Casimir bounds for Cu₆Cr₂ as a closed ladder of 4 rungs with crossed diagonals

Sites 1, 2, 4, 5, 6, 8 are Cu²⁺ (s = 1/2); sites 3, 7 are Cr³⁺ (s = 3/2). H = Σ J Sᵢ·Sⱼ over 20 bonds (model values, cm⁻¹):
J = 30 on 1–5, 2–6, 4–8
J = 20 on 1–2, 1–4, 2–3, 3–4, 5–6, 5–8, 6–7, 7–8
J = −10 on 1–6, 1–8, 2–5, 2–7, 3–6, 3–8, 4–5, 4–7
J = 6 on 3–7
Bound E₀, the lowest of its 1024 energies, by splitting H into solvable pieces.

Bounds are rounded outwards (lower ones down, upper ones up). Gaps, the slack and its shares come from the printed numbers.

If H is a sum of pieces, E₀ is at least the sum of their lowest eigenvalues. S(A) sums the spins on the sites A, so S(A)² = Σ s(s+1) + 2Σ Sᵢ·Sⱼ. Two such spins of sizes a and b, coupled to c (written a ⊗ b → c), have S(A)·S(B) = [c(c+1) − a(a+1) − b(b+1)]/2. Images are under the 4 symmetries generated by (2 4)(6 8) and (1 5)(2 6)(3 7)(4 8).

Minimizing each bond, E₀ ≥ −4×20×(1/2)×(1/2 + 1) − 3×30×(1/2)×(1/2 + 1) − 4×10×(1/2)×(1/2) − 4×20×(1/2)×(3/2 + 1) − 4×10×(1/2)×(3/2) − 6×(3/2)×(3/2 + 1) = −290. That would need S₁·S(2,4,5) = −3×0.75 = −2.25, below its minimum −1.25.

A star is a site with some of its neighbours. A linear program shares the couplings among stars:
  15 S₁·S(2,4,5) ≥ −15×(1/2)×(3/2 + 1) = −18.75; likewise S₅·S(1,6,8)
  5 S₂·S(1,3,6) ≥ −5×(1/2)×(5/2 + 1) = −8.75; likewise S₄·S(1,3,8), S₆·S(2,5,7) and S₈·S(4,5,7)
  3 S₃·S(2,4,7) ≥ −3×(3/2)×(5/2 + 1) = −15.75; likewise S₇·S(3,6,8)
  10 S₂·S(3,6) ≥ −10×(1/2)×(2 + 1) = −15; likewise S₄·S(3,8), S₆·S(2,7) and S₈·S(4,7)
  2 S₃·S(2,4) ≥ −2×1×(3/2 + 1) = −5; likewise S₇·S(6,8)
  −10 S₁·S₆ ≥ −10×(1/2)×(1/2) = −2.5; likewise S₁·S₈, S₂·S₅ and S₄·S₅
  −10 S₂·S₇ ≥ −10×(1/2)×(3/2) = −7.5; likewise S₃·S₆, S₃·S₈ and S₄·S₇
Pairs in several pieces get their full J: 15 + 5 = 20 on 1–2; 2×15 = 30 on 1–5; 10 + 5 + 3 + 2 = 20 on 2–3; 2×10 + 2×5 = 30 on 2–6; 2×3 = 6 on 3–7 (and pairs equivalent by symmetry). So E₀ ≥ −2×18.75 − 4×8.75 − 2×15.75 − 4×15 − 2×5 − 4×2.5 − 4×7.5 = −214. Triangles and tetrahedra such as S(1,2,5,6)² gain nothing. Bicliques such as S(1,3,5,7)·S(2,4,6,8) gain nothing.

Any state's mean energy bounds E₀ from above. A collinear state with 2, 4, 5, 7 down satisfies every bond and gives −4×15 − 13.5 − 7×7.5 − 4×5 − 4×2.5 = −156. In a coupled state Sᵢ acts as gᵢS(A) (projection theorem), with g = 1 at first. Joining A to B adds the energy K times the product S(A)·S(B), where K = Σ J gᵢgⱼ over the bonds between them:
  Align S(1,3,6) to 5/2: g = 1/5 for s = 1/2 and 3/5 for s = 3/2, inner bonds −10×0.25 − 10×0.75 = −10.
  Align S(4,5,7) to 5/2: g = 1/5 for s = 1/2 and 3/5 for s = 3/2, inner bonds −10×0.25 − 10×0.75 = −10.
  S(1,3,6) with S₂, 5/2 ⊗ 1/2 → 2: product (6 − 8.75 − 0.75)/2 = −1.75, K = 20×(1/5) + 20×(3/5) + 30×(1/5) = 22, energy −38.5; g scales by (8.75 − 1.75)/6 = 7/6 and −1/6.
  S(1,2,3,6) with S₈, 2 ⊗ 1/2 → 5/2: product (8.75 − 6 − 0.75)/2 = 1, K = −10×(7/30) − 10×(7/10) = −28/3, energy −28/3; g scales by (6 + 1)/8.75 = 4/5 and 1/5.
  S(1,2,3,6,8) with S(4,5,7), 5/2 ⊗ 5/2 → 0: product (0 − 8.75 − 8.75)/2 = −8.75, K = 14.576, energy −127.54.
So E₀ ≤ −2×10 − 38.5 − 28/3 − 127.54 = −14653/75, with S = 0.

method | certified E₀ | relative gap to −201.14
20 bonds | ≥ −290.00 | 44%
+ 208 stars | ≥ −214.00 | 6.4%
+ 20 triangles and tetrahedra | ≥ −214.00 | 6.4%
+ 129 bicliques | ≥ −214.00 | 6.4%
+ mixtures of S(A)², S(B)², S(A)·S(B) (<0.1 s) | ≥ −214.00 | 6.4%
SDP, ⟨O†O⟩ ≥ 0 for O linear in the spins (11 moments, <0.1 s) | ≥ −381.25 | 90%
SDP, O quadratic (91 moments, <0.1 s) | ≥ −201.41 | 0.13%
collinear | ≤ −156.00 | 22%
coupled | ≤ −195.37 | 2.9%
diagonalization (blocks ≤ 55, <0.1 s) | −201.15 to −201.14 | 0

Uncertified ⟨Sᵢ·Sⱼ⟩, averaged over images, in the ground state (coupled state in brackets): −0.31 (−0.34) on 1–2, −0.50 (−0.33) on 1–5, 0.23 (0.24) on 1–6, −1.05 (−1.02) on 2–3, −0.35 (−0.35) on 2–6, 0.73 (0.73) on 2–7, −3.03 (−2.94) on 3–7. The last split's slack, −201.14 + 214 = 12.86, divides among its pieces by how far their means in that state (from unrounded correlations) exceed their minima:
piece | mean | minimum | share with images
15 S₁·S(2,4,5) | −16.76 | −18.75 | 31%
10 S₂·S(3,6) | −14.01 | −15 | 31%
2 S₃·S(2,4) | −4.20 | −5 | 12%
−10 S₁·S₆ | −2.27 | −2.5 | 7%
5 S₂·S(1,3,6) | −8.54 | −8.75 | 7%
−10 S₂·S₇ | −7.30 | −7.5 | 6%
3 S₃·S(2,4,7) | −15.37 | −15.75 | 6%

Diagonalization finds S = 0 for the ground state. It puts other total spins, led by 1, above −189.58, so at least 11.56 cm⁻¹ higher.